Borromean windows of AABB and its parts, in Yukawa wells

Particles move in the three-dimensional continuum at zero total momentum, with H = Σkᵢpᵢ² + gΣxᵢⱼ v(rᵢⱼ), p = −i∇ and v(r) = −exp(−r)/r. Here k = ħ²/2m is 1/10 for A and 1 for B, and x is 0 for AA, 1 for AB and 0.91 for BB. Like particles are bosons. For AAB, ABB and AABB, numbered as written, bound the critical g above which H has negative spectrum. Which can be bound while none of their parts is?

Bounds are rounded outwards (lower ones down, upper ones up), which can only narrow a proved window. The table's ratios come from the printed bounds, and are also rounded outwards.

Counting nodes at zero energy shows that p² + gv first binds at g₀ ∈ [1.6798, 1.6799]. So a pair binds at g₀(kᵢ + kⱼ)/x, which is in [1.847, 1.848] for AB and [3.691, 3.693] for BB.
If the kinetic energy T is at least Σaᵢⱼpᵢⱼ², with each pᵢⱼ conjugate to rᵢⱼ, then H ≥ 0 for g ≤ g₀ min(a/x). The naive shares (kᵢ + kⱼ)/(number of bodies − 1) drop each pair's overall motion, and Hall and Post's (kᵢ + kⱼ)(mᵢ + mⱼ)/Σm do not. Better still, take a simplex with squared edges Dᵢⱼ, put (Dⱼₗ − Dᵢₗ)/2Dᵢⱼ of each spectator's pₗ into pᵢⱼ, match T whenever pᵢ = −pⱼ and the rest vanish, and tune D until a is nearly proportional to x. Shares and their equations are exact rationals, used unrounded, and decimals of a/x are rounded down. In the other direction, a trial state has negative energy above g = ⟨T⟩/⟨−Σxv⟩.

AAB. For AB, the naive a/x = 11/20 gives 0.923, and Hall and Post's 0.5761 gives 0.967. Edges D₁₂ = 10 and D₁₃ = 14 give p₁₂ = (p₁ − p₂)/2 and p₁₃ = (p₁ − p₃)/2 + (1/7)p₂. Matching needs
a₁₂ + (25/98) a₁₃ = 0.2
(1/4) a₁₂ + 1.4133 a₁₃ ≈ 1.1
so T ≈ 0.001512 p₁₂² + 0.7781 (p₁₃² + p₂₃²). Now a/x ≥ 0.7780, and nothing binds up to 1.306. A Gaussian with ⟨r²⟩ ≈ (2.90, 4.05) has ⟨T⟩ ≤ 0.8663 and ⟨Σxv⟩ ≤ −0.4102, so its energy is negative from g = 2.112.

ABB. For AB and BB, the naive a/x = (11/20, 1.098) gives 0.923, and Hall and Post's (1.008, 0.3663) gives only 0.615. Edges D₁₂ = 29 and D₂₃ = 48 give p₁₂ = (p₁ − p₂)/2 + (19/58)p₃ and p₂₃ = (p₂ − p₃)/2. Matching needs
1.0297 a₁₂ + (1/4) a₂₃ ≈ 1.1
1.3698 a₁₂ + a₂₃ ≈ 2
so T ≈ 0.8730 (p₁₂² + p₁₃²) + 0.8042 p₂₃². Now a/x ≥ (0.8730, 0.8836), and nothing binds up to 1.466. A Gaussian with ⟨r²⟩ ≈ (3.63, 5.96) has ⟨T⟩ ≤ 1.386 and ⟨Σxv⟩ ≤ −0.5819, so its energy is negative from g = 2.382.

AABB. For AB and BB, the naive a/x = (11/30, 0.7326) gives 0.615, and Hall and Post's (11/20, 0.1998) gives only 0.335. Edges D₁₂ = 33, D₁₃ = 58 and D₃₄ = 89 give p₁₂ = (p₁ − p₂)/2, p₁₃ = (p₁ − p₃)/2 + (25/116)p₂ + (31/116)p₄ and p₃₄ = (p₃ − p₄)/2. Matching needs
a₁₂ + 0.3237 a₁₃ ≈ 0.2
(1/4) a₁₂ + 1.5688 a₁₃ + (1/4) a₃₄ ≈ 1.1
2.3546 a₁₃ + a₃₄ ≈ 2
so T ≈ 0.002 p₁₂² + 0.6116 (p₁₃² + p₁₄² + p₂₃² + p₂₄²) + 0.5598 p₃₄². Now a/x ≥ (0.6116, 0.6151), and nothing binds up to 1.027. A Gaussian with ⟨r²⟩ ≈ (2.20, 3.83, 5.84) has ⟨T⟩ ≤ 1.655 and ⟨Σxv⟩ ≤ −0.9945, so its energy is negative from g = 1.665.

Sums of correlated Gaussians (their number and time in brackets) give upper bounds. The last column is the critical g relative to the g at which one of the cluster's pairs first binds, so it is at most 1.
cluster | critical g ≥ | ≤, small basis | ≤, large basis | ratio
AAB | 1.306 | 1.581 (8, 0.1 s) | 1.572 (32, 0.9 s) | [0.706, 0.852]
ABB | 1.466 | 1.766 (8, 0.1 s) | 1.738 (32, 0.8 s) | [0.793, 0.941]
AABB | 1.027 | 1.333 (10, 0.3 s) | 1.325 (48, 7.6 s) | [0.555, 0.718]
AAB is bound with no bound part for 1.572 < g ≤ 1.847. ABB is bound with no bound part for 1.738 < g ≤ 1.847. AABB has negative spectrum before any pair does, but AAB is only excluded up to 1.306, so which of them binds first is undecided.